Frustrating spins 1/2 on an 8-site fragment of the face-centred cubic lattice

All 8 sites have spin s = 1/2. H = Σ J Sᵢ·Sⱼ over 12 bonds:
J = 2 on 1–3, 2–3, 4–7, 6–7
J = 1 on 3–5, 5–7, 5–8
J = x on 1–2, 2–4, 2–5, 4–5, 4–6
As x rises from 0, bound the first point x* at which the ground state's total spin changes.

Bounds are rounded outwards (lower ones down, upper ones up), and the intercepts and slopes of the states' lines are rounded up. Percentages come from the printed bounds.

Write H = A + xB. For x ≤ 0, Lieb–Mattis applies to the sublattices {1,2,4,5,6} and {3,7,8}, of spins 5×1/2 = 5/2 and 3×1/2 = 3/2, so S = 1. Let E be the lowest energy with S = 1, and F that of the other 4 sectors. Certified diagonalization (<0.1 s) gives, at x = 0:
S | multiplets | energy ≥ | slope ⟨B⟩ ≤
0 | 14 | −4.844 | 0.257
1 | 28 | −4.901 | 0.899
2 | 20 | −4.095 | 1.095
3 | 7 | −0.792 | 1.246
4 | 1 | 2.749 | 1.251

Split B into solvable pieces, with S(…) summing spins:
  0.5 S₂·S(1,4,5) ≥ −0.5×(1/2)×(3/2 + 1) = −0.625; likewise S₄·S(2,5,6)
  0.5 S₂·S(1,5) ≥ −0.5×(1/2)×(1 + 1) = −0.5; likewise S₄·S(5,6)
Pairs in several pieces get their full J: 2×0.5 = 1 on 1–2, 2–4, 2–5 (and pairs equivalent by symmetry). So B ≥ −2×0.625 − 2×0.5 = −2.25. By Weyl, F ≥ −4.844 − 2.25x while E's state at x = 0 gives E ≤ −4.9 + 0.899x, so x* ≥ 0.056/3.149 ≥ 0.0177.

E and F are concave, so they lie above their chords and below their states' lines ⟨A⟩ + x⟨B⟩. The spin holds while one of E's lines is under F's chords, and has changed once one of F's lines is under E's chords. A coarse scan first finds the spin changed at x = 0.5, so start there.
x = 0.5: E ≥ −4.521 with line −4.811 + 0.583x, and F ≥ −4.786 (S = 0) with line −4.765 − 0.038x.
  −4.9 + 0.899x minus F's chord is −0.056 at 0 and 0.3355 at 0.5, so x* ≥ 0.5×0.056/0.3915 ≥ 0.071.
  S = 0's line from x = 0, −4.843 + 0.257x, minus E's chord is 0.058 at 0 and −0.1935 at 0.5, so x* ≤ 0.5×0.058/0.2515 ≤ 0.116.
x = 0.1: E ≥ −4.813 with line −4.898 + 0.854x, and F ≥ −4.821 (S = 0) with line −4.84 + 0.206x.
  −4.898 + 0.854x minus F's chord is −0.054 at 0 and 0.0084 at 0.1, so x* ≥ 0.1×0.054/0.0624 ≥ 0.0865.
  −4.84 + 0.206x minus E's chord is 0.061 at 0 and −0.0064 at 0.1, so x* ≤ 0.1×0.061/0.0674 ≤ 0.0906.
x = 0.089: E ≥ −4.8223 with line −4.8987 + 0.8593x, and F ≥ −4.8227 (S = 0) with line −4.8414 + 0.2115x.
  −4.8987 + 0.8593x minus F's chord is −0.0547 at 0 and 0.0004777 at 0.089, so x* ≥ 0.089×0.0547/0.0551777 ≥ 0.08822.
  −4.8414 + 0.2115x minus E's chord is 0.0596 at 0 and −0.0002765 at 0.089, so x* ≤ 0.089×0.0596/0.0598765 ≤ 0.08859.
x = 0.0884: E ≥ −4.8228 with line −4.8987 + 0.8596x, and F ≥ −4.8228 (S = 0) with line −4.8414 + 0.2118x.
  −4.8987 + 0.8593x minus F's chord is −0.0547 at 0 and 0.00006212 at 0.0884, so x* ≥ 0.0884×0.0547/0.05476212 ≥ 0.08829.
  −4.8414 + 0.2115x minus E's chord is 0.0000966 at 0.0884 and −0.0002765 at 0.089, so x* ≤ 0.0884 + 0.0006×0.0000966/0.0003731 ≤ 0.08856.

So 0.08829 ≤ x* ≤ 0.08856. The width is 0.31% of the lower end, and Weyl's bound reached 20% of that end. To first order in x, S = 0 would cross at (−4.844 + 4.901)/(0.899 − 0.257) ≈ 0.0888. Classical spins start to cant near 0.213. Further diagonalization finds a ground state with S = 0 at x = 0.0888, 0.5, 1, 1.5 and 2; S = 1 at x = 3, 5 and 10.